Anticommutation bounds for the XYZ model on a ring of 8 with one edge capped

With Pauli matrices X, Y, Z on 9 sites, H is the sum of
XᵢXⱼ + 2YᵢYⱼ − 3ZᵢZⱼ on i–j = 1–2, 1–8, 1–9, 2–3, 2–9, 3–4, 4–5, 5–6, 6–7, 7–8
Bound its lowest eigenvalue E₀.

Bounds, including those on the stars' eigenvalues, are rounded outwards (lower ones down, upper ones up). Percentages come from the printed bounds.

The 30 terms alone give E₀ ≥ −10×1 − 10×2 − 10×3 = −60. If strings P anticommute in pairs, (Σ cP)² = Σ c². Split H into such groups, and add up their minima:
  X₁X₂ + 2Y₂Y₃ − 3Z₂Z₉ ≥ −√14
  2Y₁Y₂ + X₁X₈ − 3Z₁Z₉ ≥ −√14
  −3Z₁Z₂ + 2Y₁Y₉ + X₂X₉ ≥ −√14
  2Y₁Y₈ + X₇X₈ ≥ −√5
  −3Z₁Z₈ + 2Y₇Y₈ ≥ −√13
  X₁X₉ + 2Y₂Y₉ ≥ −√5
  X₂X₃ − 3Z₃Z₄ ≥ −√10
  −3Z₂Z₃ + X₃X₄ ≥ −√10
  2Y₃Y₄ − 3Z₄Z₅ ≥ −√13
  X₄X₅ ≥ −1
  2Y₄Y₅ − 3Z₅Z₆ ≥ −√13
  X₅X₆ + 2Y₆Y₇ ≥ −√5
  2Y₅Y₆ − 3Z₆Z₇ ≥ −√13
  X₆X₇ − 3Z₇Z₈ ≥ −√10
So E₀ ≥ −3×√14 − 3×√5 − 4×√13 − 3×√10 − 1 ≥ −42.843.

Halving some terms between two groups does better:
  0.5X₁X₂ + 2Y₁Y₈ − 3Z₁Z₉ ≥ −√13.25
  0.5X₁X₂ − 3Z₂Z₃ + 2Y₂Y₉ ≥ −√13.25
  Y₁Y₂ + X₁X₉ − 1.5Z₂Z₉ ≥ −√4.25
  Y₁Y₂ + X₂X₃ − 1.5Z₂Z₉ ≥ −√4.25
  −1.5Z₁Z₂ + X₁X₈ + 2Y₁Y₉ ≥ −√7.25
  −1.5Z₁Z₂ + 2Y₂Y₃ + X₂X₉ ≥ −√7.25
  −1.5Z₁Z₈ + X₇X₈ ≥ −√3.25
  −1.5Z₁Z₈ + 2Y₇Y₈ ≥ −2.5
  X₃X₄ − 1.5Z₄Z₅ ≥ −√3.25
  2Y₃Y₄ − 1.5Z₄Z₅ ≥ −2.5
  −3Z₃Z₄ + 2Y₄Y₅ ≥ −√13
  X₄X₅ − 1.5Z₅Z₆ ≥ −√3.25
  X₅X₆ − 1.5Z₆Z₇ ≥ −√3.25
  2Y₅Y₆ − 1.5Z₆Z₇ ≥ −2.5
  −1.5Z₅Z₆ + X₆X₇ ≥ −√3.25
  2Y₆Y₇ − 3Z₇Z₈ ≥ −√13
So E₀ ≥ −2×√13.25 − 2×√4.25 − 2×√7.25 − 5×√3.25 − 3×2.5 − 2×√13 ≥ −40.514.

Or split H into stars, each with half of each of one site's bonds. Their lowest eigenvalues are at least −4.733 for {1,2} and −3.202 for {3…9}, so E₀ ≥ −31.88.

From above, take a stabilizer state with Z₁Z₂ = Z₁Z₈ = Z₁Z₉ = Z₂Z₃ = Z₃Z₄ = Z₄Z₅ = Z₅Z₆ = Z₆Z₇ = +1. Then Z₂Z₉ = Z₁Z₂·Z₁Z₉ = +1 and Z₇Z₈ = Z₁Z₂·Z₁Z₈·Z₂Z₃·Z₃Z₄·Z₄Z₅·Z₅Z₆·Z₆Z₇ = +1. The other 20 terms average 0, as each anticommutes with one of these (X₁X₂ with Z₁Z₈, Y₁Y₂ with Z₁Z₈, X₁X₈ with Z₁Z₂, Y₁Y₈ with Z₁Z₂, X₁X₉ with Z₁Z₂, Y₁Y₉ with Z₁Z₂, X₂X₃ with Z₁Z₂, Y₂Y₃ with Z₁Z₂, …). So E₀ ≤ −10×3 = −30.

Diagonalization certifies −30.71616 ≤ E₀ ≤ −30.71615. Relative to that upper bound, the groups are 32% off, the stars 3.8% and the stabilizer state 2.3%. A moment bound minimizes ⟨H⟩ requiring only ⟨O†O⟩ ≥ 0, for O in the span of 1 and:
  the 27 single Paulis (60 moments after symmetry): E₀ ≥ −55.302, 80% off
  the 30 terms, knowing only which anticommute (Lovász): E₀ ≥ −39.732, 29% off
  the terms, with their true products (186 moments): E₀ ≥ −31.191, 1.5% off
  + all strings on a site or bond (414 moments, 0.2 s): E₀ ≥ −30.929, 0.69% off
  + products of touching terms (1320 moments, 2 s): E₀ ≥ −30.7238, 0.025% off
  + products of any two terms (4080 moments, 66 s): E₀ ≥ −30.7162, <0.001% off

Uncertified means of each type of term:
term | Lovász | last relaxation | a ground state
XX | −0.517 | 0.137 | 0.137
YY | −0.589 | −0.147 | −0.147
ZZ | 0.760 | 0.972 | 0.972